Temple's bound for BeHeH₃⁸⁺ as a piece of the face-centred cubic lattice

Nuclei 1–5, of charges 1, 1, 2, 1, 4, are fixed at (0,0,1), (1,0,0), (1,1,1), (2,1,2) and (3,2,2), in units of 0.6/√2. An electron in ℝ³, at distances r₁, …, r₅ from them, has H = −½Δ − 1/r₁ − 1/r₂ − 2/r₃ − 1/r₄ − 4/r₅ in atomic units. We enclose its ground energy E from a trial function's mean ⟨H⟩ and variance σ².

Bounds are rounded outwards (lower ones down, upper ones up), and gaps come from the printed numbers. Each basis's ⟨H⟩ and Eckart's numerator are rounded up, and ρ and Eckart's denominator down.

The point group is C₁, and no two sites are equivalent. The distances, which the sums use unrounded, are
site | to 1 | to 2 | to 3 | to 4 | to 5 | others' charge/distance, summed | ⟨H⟩ in its 1s orbital
1 | 0 | 0.6 | 0.6 | 1.04 | 1.59 | 8.48 | −6.05
2 | 0.6 | 0 | 0.6 | 1.04 | 1.47 | 8.68 | −6.17
3 | 0.6 | 0.6 | 0 | 0.6 | 1.04 | 8.85 | −9.67
4 | 1.04 | 1.04 | 0.6 | 0 | 0.6 | 11.9 | −7.11
5 | 1.59 | 1.47 | 1.04 | 0.6 | 0 | 4.90 | −12.9

If ρ is at most the next level, then ⟨(H−E)(H−ρ)⟩ ≥ 0, so E ≥ ⟨H⟩ − σ²/(ρ − ⟨H⟩) once ⟨H⟩ < ρ. Birman–Schwinger with N Sturmian shells on each of the 5 sites and a bounded tail certifies these floors under the first three levels:
N | lowest | second | third | time
2 | −16.4 | −11.3 | −8.23 | 20 ms
4 | −13.9 | −10.1 | −6.62 | 40 ms
6 | −13.5 | −9.90 | −6.48 | 0.2 s
8 | −13.3 | −9.85 | −6.46 | 1.1 s
9 | −13.24 | −9.838 | −6.449 | 2.8 s
So take ρ = −9.84.

As a first trial function u, add up
e^(−2r₃²) + e^(−15r₃²);
e^(−2r₄²) + e^(−15r₄²);
3e^(−2r₅²) + 10e^(−15r₅²).
With T = −½Δ and V = T − H, normalized u has ⟨T⟩ = 6.06, ⟨V⟩ = 18.69, ‖Tu‖² = 141.8, 2⟨Tu,Vu⟩ = 425.7 and ⟨V²⟩ = 510.9. So ⟨H⟩ is in [−12.63, −12.62] and σ² = ‖Hu‖² − ⟨H⟩² ≈ 141.8 − 425.7 + 510.9 − 159.4, from unrounded integrals, is at most 67.7, which gives E ≥ −12.63 − 67.7/2.78 ≥ −37.0.

Now give each site Gaussians with exponents 0.4×2.5ʲ, j = 0–31 for s, 1–10 for p, 1–6 for d and 2–4 for f; the interval integrals take 7.9 s. Temple uses the Ritz vector, and Lehmann's bound is Temple's maximized over the basis, which grows in j or in angular momentum, whichever gives the smaller σ². The split is the percentage of σ² within 0.03 of a site, from 0.03 to 0.3, and beyond 0.3 (uncertified).
basis | size | ⟨H⟩ | σ² ≤ | split | Temple | Lehmann | its gap/(−E)
s, j≤3 | 20 | −12.47 | 58.4 | 39/53/8 | −34.7 | −23.0 | 80%
s, j≤6 | 35 | −13.06 | 43.0 | 86/13/1 | −26.5 | −18.1 | 38%
s, j≤10 | 55 | −13.08 | 9.25 | 90/4/6 | −16.0 | −14.9 | 14%
s, j≤15 | 80 | −13.085 | 1.77 | 50/21/29 | −13.64 | −13.60 | 3.9%
sp, j≤15 | 230 | −13.140 | 0.895 | 96/1/3 | −13.42 | −13.32 | 1.4%
sp, j≤20 | 255 | −13.1407 | 0.123 | 72/10/18 | −13.178 | −13.176 | 0.27%
sp, j≤25 | 280 | −13.1407 | 0.0440 | 21/29/50 | −13.155 | −13.154 | 0.10%
spd, j≤25 | 430 | −13.14161 | 0.0112 | 80/6/14 | −13.1451 | −13.1449 | 0.025%
spd, j≤31 | 460 | −13.141611 | 0.00287 | 21/24/55 | −13.14249 | −13.14240 | 0.0060%
spdf, j≤31 | 565 | −13.141639 | 0.00114 | 53/14/33 | −13.14199 | −13.14197 | 0.0025%
In the last row Temple's bound is 0.00114/3.30 ≈ 0.00035 under ⟨H⟩, and beats the Sturmian floor −13.24.

Raising the top exponent from 372529 to 3.6×10⁷ divides σ² by 7.3 and lifts Temple's bound by 0.24, while the unrounded ⟨H⟩ moves by 9×10⁻⁸. A missing cusp costs variance in proportion to (charge × ψ)² at the site. The best ψ has |ψ| = 0.083 at {1}, |ψ| = 0.098 at {2}, |ψ| = 0.49 at {3}, |ψ| = 0.87 at {4} and |ψ| = 4.3 at {5}, which, counting every site, predicts shares of <1%, <1%, <1%, <1% and 99%; within 0.03 of the sites, the row sp, j≤15 has <1%, <1%, <1%, <1% and 99%. In the row s, j≤6, Lehmann's vector cuts Temple's error, measured from −13.141639, 2.7-fold although only 40% of it is the wanted state; 58% is the last row's second Ritz state, at −9.80.

Leaving out some of the 565 functions moves the two unrounded bounds as follows:
left out | ⟨H⟩ rises by | Lehmann falls by
j>10 | 8.1×10⁻⁵ | 0.87
exponents up to 1 | 0.00077 | 0.0033
p | 0.0019 | 0.031
d | 0.00033 | 0.0051
f | 2.9×10⁻⁵ | 0.00043
those on {1} | 3.0×10⁻⁵ | 0.00036
those on {2} | 4.1×10⁻⁵ | 0.00047
those on {3} | 0.0034 | 0.0032
those on {4} | 0.0039 | 0.050
those on {5} | 0.83 | 0.44

With ρ = −11.3 from N = 2, Temple's last gap would be 0.00062 in place of 0.00035. Lehmann's method with two levels under ρ = −6.45 gives E ≥ −13.14180. Its floor for the second level, with the second Ritz value, puts that level in [−9.80361, −9.80349], which is [3.33802, 3.33831] above E. By Eckart's inequality, at most (⟨H⟩ − E)/(ρ − E) ≤ 0.00017/3.30 ≤ 5.2×10⁻⁵ of the last Ritz vector's squared norm lies outside the true state. Altogether −13.1418 ≤ E ≤ −13.141639.